Temple's bound by hand for the lowest Pᵉ level of charges −2, −1, +4 with masses 3, 1, 27

Particles 1, 2 and 3 have charges −2, −1, +4 and masses 3, 1, 27, and move in continuous space. With ħ = 1,
H = p₁²/6 + p₂²/2 + p₃²/54 − 8/r₁ − 4/r₂ + 2/r₁₂,
where r₁ and r₂ are measured from particle 3 and p₃ = −p₁ − p₂.
The Pᵉ sector has L = 1 and even parity. It has no s orbitals, so its continuum starts at E∞ = −21.6, the 2p energy of the pair (1, 3), whose reduced mass is 2.7. Enclose its lowest level E₁ with a single exponential, relative to the binding energy B = E∞ − E₁.

Bounds are rounded outwards (lower ones down, upper ones up). Gaps and the final percentages come from the printed numbers.

Removing the recoil. Particle 3's kinetic energy and a share of particle 1's attraction form a hydrogenic problem, with no s wave in this sector, so p₃²/54 − 0.8/r₁ ≥ −27 × 0.8²/8. That leaves an atom with a fixed centre:
H ≥ H′ = p₁²/6 + p₂²/2 − 7.2/r₁ − 4/r₂ + 2/r₁₂ − 2.16

The next level. Removing the positive term 2/r₁₂ lowers the first levels to −23.6 (2p2p), −22.488888… (2p3p), −22.1 (2p4p) and −21.92 (2p5p). On 2p2p, 2p3p and 2p4p, r₁₂ has the matrix D ≈ [1.27519, −0.436314, −0.181680; −0.436314, 3.13628, −0.936919; −0.181680, −0.936919, 5.75637], and by Cauchy–Schwarz 1/r₁₂ is at least the operator that is D⁻¹ on them and 0 elsewhere (Bazley's projection). Adding 2D⁻¹ to their energies gives [−21.928756, 0.260946, 0.095219; 0.260946, −21.777855, 0.123965; 0.095219, 0.123965, −21.729377], with eigenvalues −22.1249, −21.8284 and −21.4826. 2p5p and the higher states stay put, so, rounding down, E₂ ≥ −21.92. With no level in between, (H − E₁)(H + 21.92) ≥ 0, which is Temple's E₁ ≥ ⟨H⟩ − σ²/(−21.92 − ⟨H⟩) for a state with ⟨H⟩ < −21.92 and variance σ².

An uncorrelated function. Take φ = A exp(−10.8r₁ − 0.9r₂), with wⱼ = xⱼ + iyⱼ, A = w₁z₂ − z₁w₂ and θᵢ the angle at particle i:
Hφ/φ = −22.02 − 32/(15r₂) + 2/r₁₂ − 0.36 cos θ₃.
Here ⟨1/r₂⟩ = 0.45, ⟨1/r₁₂⟩ ≈ 0.4469737 and ⟨cos θ₃⟩ = 0, so ⟨H⟩ ≈ −22.020000 − 0.960000 + 0.893947 = −22.086053, which rounds up to −22.0860. Also ⟨1/r₁₂²⟩ ≈ 0.2648465, ⟨1/r₂²⟩ = 0.27, ⟨1/(r₂r₁₂)⟩ ≈ 0.2655380, ⟨cos² θ₃⟩ = 0.2 and ⟨cos θ₃/r₁₂⟩ = 4428/371293. The covariances of 1/r₂, 1/r₁₂ and cos θ₃ are
[0.0675000, 0.0643998, 0; 0.0643998, 0.0650610, 0.0119259; 0, 0.0119259, 0.200000].
Weighted by the coefficients in Hφ/φ, the diagonal gives 0.307200 + 0.260244 + 0.025920 and the cross terms −0.566718, so σ² ≈ 0.02665. Subtracting 0.02665/0.166 gives −22.2466 ≤ E₁ ≤ −22.0860.

A correlated function. Take φ = A exp(−10.8r₁ − 0.8r₂ − 0.05r₁₂):
Hφ/φ ≈ −21.933519 − 316/(135r₂) + 32/(15r₁₂) − 0.18 cos θ₁ − 0.04 cos θ₂ − 0.32 cos θ₃.
Here ⟨1/r₂⟩ ≈ 0.424850, ⟨1/r₁₂⟩ ≈ 0.422594, ⟨cos θ₁⟩ ≈ 0.0736285, ⟨cos θ₂⟩ ≈ 0.993985 and ⟨cos θ₃⟩ ≈ 0.00460178, so ⟨H⟩ ≈ −21.933519 − 0.994464 + 0.901534 − 0.013253 − 0.039759 − 0.001473 = −22.080934, which rounds up to −22.08093. The covariances of 1/r₂, 1/r₁₂, cos θ₁, cos θ₂ and cos θ₃ are
[0.06009, 0.05770, 0.01069, −0.002246, −1.040e-5; 0.05770, 0.05836, −1.623e-4, −0.002191, 0.01069; 0.01069, −1.623e-4, 0.1993, −4.057e-4, −0.1975; −0.002246, −0.002191, −4.057e-4, 2.288e-4, −4.159e-4; −1.040e-5, 0.01069, −0.1975, −4.159e-4, 0.2001].
Weighted by the coefficients in Hφ/φ, the diagonal gives 0.3292 + 0.2656 + 0.0065 + 0.0000004 + 0.0205 and the cross terms −0.6046, so σ² ≈ 0.0172. Subtracting 0.0172/0.16093 gives −22.1879 ≤ E₁ ≤ −22.08093.

For scale, a separate calculation with 111 Hylleraas terms gives −22.0911012 ≤ E₁ ≤ −22.0910973, whose upper end gives B ≈ 0.491. These are several choices of exp(−αr₁ − βr₂ + γr₁₂), some tuned on a coarse grid:
choice | α, β, γ | E₁ ≤ | σ² | E₁ ≥ | gap/B
hydrogenic | 10.8, 27/14, 0 | −21.6547 | 1.05 | none, as ⟨H⟩ > −21.92 | –
tuned for ⟨H⟩ at γ = 0 | 10.8, 1, 0 | −22.0897 | 0.02983 | −22.2655 | 0.36
tuned for Temple at γ = 0 | 10.8, 0.9, 0 | −22.0860 | 0.02665 | −22.2466 | 0.33
tuned for ⟨H⟩ | 10.8, 0.9, −0.1 | −22.0898 | 0.02685 | −22.2480 | 0.32
tuned for Temple | 10.8, 0.8, −0.05 | −22.08093 | 0.0172 | −22.1879 | 0.22
exact cusps | 10.8, 27/14, 0.75 | −21.944107 | 2.32 | −118.2 | 200

One more term, ψ = (1 + t f) A exp(−10.8r₁ − 0.8r₂ − 0.05r₁₂), with t chosen for the lower bound:
f | t | E₁ ≤ | σ² | E₁ ≥ | gap/B
r₁₂² | −0.0021 | −22.0825 | 0.01654 | −22.1843 | 0.21
r₁r₂ cos θ₃ | 0.0049 | −22.0809 | 0.01639 | −22.1828 | 0.21
r₂² | 0.012 | −22.0698 | 0.01707 | −22.1838 | 0.23
The table leaves out f = r₁₂, (r₁ − r₂)², r₁r₂, r₁, r₂ and (r₁₂ − r₂), each of which removes under 3% of the lower bound's error. For f = r₁r₂ cos θ₃, in Lehmann's form, E₁ ≥ −21.92 + ‖(H + 21.92)ψ‖²/⟨ψ|H + 21.92|ψ⟩ ≈ −21.92 − (0.043102 − 0.32967t + 33.741t²)/(0.16093 + 0.016895t − 1.9403t²), which at t = 0.0049 is at least −22.1828.

Measured from −22.0910973, that function's upper bound is 2.1% of B higher and its lower bound 19% lower, against 310% without repulsion. Bazley's small matrix itself gives E₁ ≥ −22.125, which is 6.9% lower, and so beats every Temple bound from these one- and two-term functions.